Enclosing the natural occupation numbers of triplet SCl⁺

SCl⁺ has a bond of 1.89 Å, with z pointing from S to Cl. Ĥ is the Coulomb Hamiltonian of 12 electrons (20 more are frozen) in 8 orbitals: 7σ² 8σ² 9σ² 3π⁴ 4π² of Hartree–Fock (ROHF) in cc-pVTZ, and the virtual combination closest to the STO-3G space. Its rounded integrals define a finite-basis problem, not the continuum one. Energies are in mEh, with totals counted from E(ROHF) = −856.705 Eh. The spin-averaged Fock levels are 7σ −1485 (69% on Cl), 8σ −1177 (64% on S), 9σ −860, 3π −810 (87% on Cl), 4π −512 (87% on S) and 10σ −56 (56% on S). Percentages are uncertified weights of orbitals on atoms and, below, of vectors in excitations i → a of the ROHF determinant (only the largest are listed).

ψ is the lowest of 96 ³A₂ states (in C₂v), and n₁ ≥ … ≥ n₈ are the eigenvalues of its spin-summed one-electron density matrix. Given sharp floors L under its energy and β under the next level, bound them from the energies E and occupations of trial states φ: Ritz vectors in the Hartree–Fock determinant's Krylov spaces. Bounds are rounded outwards. Widths are taken from the printed bounds; other table entries, intermediate steps and diagnostics use unrounded values.

The margin (±) from Weyl's inequality is rounded up.

The second ³A₂ level (92% 3π → 4π), rounded down, is β = 145. A verified Cholesky factorization of Ĥ − β plus a rank-one term proves that only ψ lies below it (this step needs the whole matrix, and is not timed below). A converged Temple bound gives L ≈ −34.822. By Eckart, the angle between φ and ψ has sin²θ ≤ (E − L)/(β − L). Half of any orbital's occupation is a probability, sin²α, and no measurement separates two states by more than their angle, so α moves by at most θ. By min–max this holds for each n_k.

Krylov 4 lies 1.3350 above L, so θ ≤ arcsin √(1.3350/179.822) < 0.08628. Its n₈ = 0.0412 has α = 0.1439, so ψ's lies between 2 sin²(0.1439 − θ) and 2 sin²(0.1439 + θ), in [0.006, 0.105]. Its n₅ = 1.9648 has α = 1.4377, so ψ's lies between 2 sin²(1.4377 − θ) and 2 sin²(1.4377 + θ), in [1.905, 1.996]. Weyl's inequality with the trace distance gives only n₈ = 0.0412 ± 0.173, which does not even prove it positive. The last column divides by the uncertified true n₈ = 0.0406.
φ | dimension | ms to find φ | E − L | θ ≤ | true θ (uncertified) | n₅ of φ | of ψ | n₈ of φ | of ψ | width/n₈
ROHF | 1 | <0.1 | 34.8 | 0.456 | 0.21 | 2 | [1.612, 2] | 0 | [0, 0.388] | 9.6
Krylov 2 | 2 | 0.2 | 6.40 | 0.190 | 0.12 | 1.9777 | [1.830, 2] | 0.0301 | [0, 0.190] | 4.7
Krylov 4 | 4 | 0.4 | 1.34 | 0.0863 | 0.072 | 1.9648 | [1.905, 1.996] | 0.0412 | [0.006, 0.105] | 2.4
Krylov 6 | 6 | 0.4 | 0.272 | 0.0390 | 0.027 | 1.9656 | [1.942, 1.983] | 0.0410 | [0.021, 0.066] | 1.1
Krylov 8 | 8 | 0.5 | 0.0217 | 0.0110 | 0.0061 | 1.9654 | [1.959, 1.971] | 0.0406 | [0.034, 0.048] | 0.34
Krylov 12 | 12 | 0.7 | 6.45×10⁻⁵ | 0.000599 | 0.00030 | 1.9656 | [1.96524, 1.96587] | 0.0406 | [0.04026, 0.04095] | 0.017

With Krylov 12's θ ≤ 0.000599:
occupation | φ's natural orbital | in φ | α | in ψ
n₁ | 88% 7σ | 1.99926 | 1.55161 | [1.999216, 1.999309]
n₂ | 90% 8σ | 1.99586 | 1.52527 | [1.99574, 1.99597]
n₃, n₄ | 100% 3π | 1.98525 | 1.48482 | [1.98504, 1.98546]
n₅ | 92% 9σ | 1.96555 | 1.43918 | [1.96524, 1.96587]
n₆, n₇ | 100% 4π | 1.01411 | 0.79245 | [1.0129, 1.0154]
n₈ | 100% 10σ | 0.04060 | 0.14297 | [0.04026, 0.04095]

Between 0.02 and 1.98, a common rule for choosing active orbitals, lie n₅ to n₈, and provably no others. Lowering L by 0.1 would widen n₈ to [0.028, 0.055], by 1 to [0.009, 0.094] and by 10 to [0, 0.268].

Varying S–Cl, with new orbitals, Krylov 12 gives:
S–Cl | E − L | β − L | θ ≤ | n₅ of φ | of ψ | n₈ of φ | of ψ
1.89 Å | 6.45×10⁻⁵ | 180 | 0.000599 | 1.9656 (9σ) | [1.96524, 1.96587] | 0.0406 (10σ) | [0.04026, 0.04095]
2.20 Å | 0.00152 | 118 | 0.00360 | 1.9169 (9σ) | [1.9139, 1.9198] | 0.0900 (10σ) | [0.0870, 0.0930]
2.60 Å | 0.0478 | 77 | 0.0250 | 1.7791 (9σ) | [1.746, 1.810] | 0.2271 (10σ) | [0.196, 0.260]
3.00 Å | 0.0100 | 65 | 0.0125 | 1.5780 (9σ) | [1.557, 1.599] | 0.4267 (10σ) | [0.406, 0.448]

So n₈ rises at each step from 1.89 Å to 3.00 Å.